Building a superpotential for a charge with two screening lengths, one function at a time

In the continuum in three dimensions, H = −½∇² + V(r) in atomic units, with V(r) = −(4e^(−r) + 2e^(−4r))/r. Bound the lowest level E with ℓ = 0 by factorizing H. Errors are relative to the binding energy.

Bounds are rounded outwards (lower ones down, upper ones up). Errors come from the printed numbers, unless stated otherwise; those marked "under" are worst cases, rounded up.

For ℓ = 0 and any φ(r), let A = d/dr − 1/r + φ. On reduced radial functions H = ½A†A + L, where L = V + ½(φ′ + 2φ/r − φ²), so E ≥ inf L (Barta), as A†A ≥ 0. If the solution of Au = 0 has a finite norm and energy, it gives the upper bound ⟨L⟩. Maximizing inf L is a convex problem. Of 27 candidate terms, each step adds the one that does best and can be rounded and proved in interval arithmetic, with near ties going to the shorter formula. A few of the others, picked by rank, are compared with it, using unrounded and uncertified optima. The tables give each step's bounds, L at a few radii, and the time to round and prove the lower bound. Errors are measured from the middle of the node count's interval.

1. Alone, 1/(1 + r) leaves an error of 18%. Using e^(−r) instead would make it 1.2 times as large, and using a constant instead would make it 5.2 times as large. With φ = 6.7/(1 + r), L = 6.7/(r(1 + r)) − 25.795/(1 + r)² − 4e^(−r)/r − 2e^(−4r)/r ≥ −10.98, tightest at r ≈ 0.17. Here u = r (1 + r)^(−6.7).
2. Adding a constant removes 98% of the error. That gain would be 98% as large with r/(1 + r²), 95% with e^(−2r) and under 1% with 1/r. With φ = 2.15/(1 + r) + 3.85, L = 3.85/r − 7.41125 + 2.15/(r(1 + r)) − 8.2775/(1 + r) − 3.38625/(1 + r)² − 4e^(−r)/r − 2e^(−4r)/r ≥ −9.325, tightest at r ≈ 0.25. Here u = r (1 + r)^(−2.15) exp(−3.85r).
3. Adding r e^(−2r) removes 96% of the error. That gain would be 94% as large with e^(−r), 74% with r/(0.25 + r²) and 32% with 1/r. With φ = 1.885/(1 + r) + 4.1164 − 0.3338r e^(−2r), L = 4.1164/r − 8.47237448 + 1.885/(r(1 + r)) − 7.759414/(1 + r) − 2.7191125/(1 + r)² − 4e^(−r)/r − 0.5007e^(−2r) + 1.70785432r e^(−2r) + 0.629213r e^(−2r)/(1 + r) − 2e^(−4r)/r − 0.05571122r²e^(−4r) ≥ −9.2968, tightest at r ≈ 0.10 and 0.39.
4. Adding r e^(−5r) removes 96% of the error. That gain would be 99% as large with 1/(0.5 + r). With φ = 1.859/(1 + r) + 4.14108 − 0.37721r e^(−2r) + 0.03736r e^(−5r), φ′ = −1.859/(1 + r)² + 0.37721(2r − 1)e^(−2r) + 0.03736(1 − 5r)e^(−5r) and L ≥ −9.295625, tightest at r ≈ 0.077, 0.28 and 0.74.

A validated node count gives −9.29557581 < E < −9.29557579.
step | lower | error | upper | error | L(0.03) | L(0.12) | L(0.24) | L(0.44) | L(0.9) | time
1 | −10.98 | 18% | −9.10 | 2.1% | 3.99 | −10.59 | −10.56 | −8.50 | −5.09 | 20 ms
2 | −9.325 | 0.32% | −9.29541 | 0.0018% | −9.248 | −9.298 | −9.324 | −9.286 | −9.038 | 50 ms
3 | −9.2968 | 0.013% | −9.29557543 | 4.0×10⁻⁶% | −9.2791 | −9.2966 | −9.2960 | −9.2966 | −9.2817 | 0.1 s
4 | −9.295625 | 0.00053% | −9.295575797 | under 2×10⁻⁷% | −9.294965 | −9.295591 | −9.295619 | −9.295551 | −9.295383 | 0.2 s

Refitting without one term multiplies the final unrounded error by 180000 (1/(1 + r)), 3400 (a constant), 180 (r e^(−2r)) and 25 (r e^(−5r)). At step 4 the dual optimum (uncertified), the lowest-energy distribution that these terms can't rule out, puts probabilities 0.227, 0.683 and 0.090 at r ≈ 0.0756, 0.281 and 0.735. Its ⟨r⟩ ≈ 0.275 and ⟨V⟩ ≈ −24.7 compare with the true 0.275 and −24.8.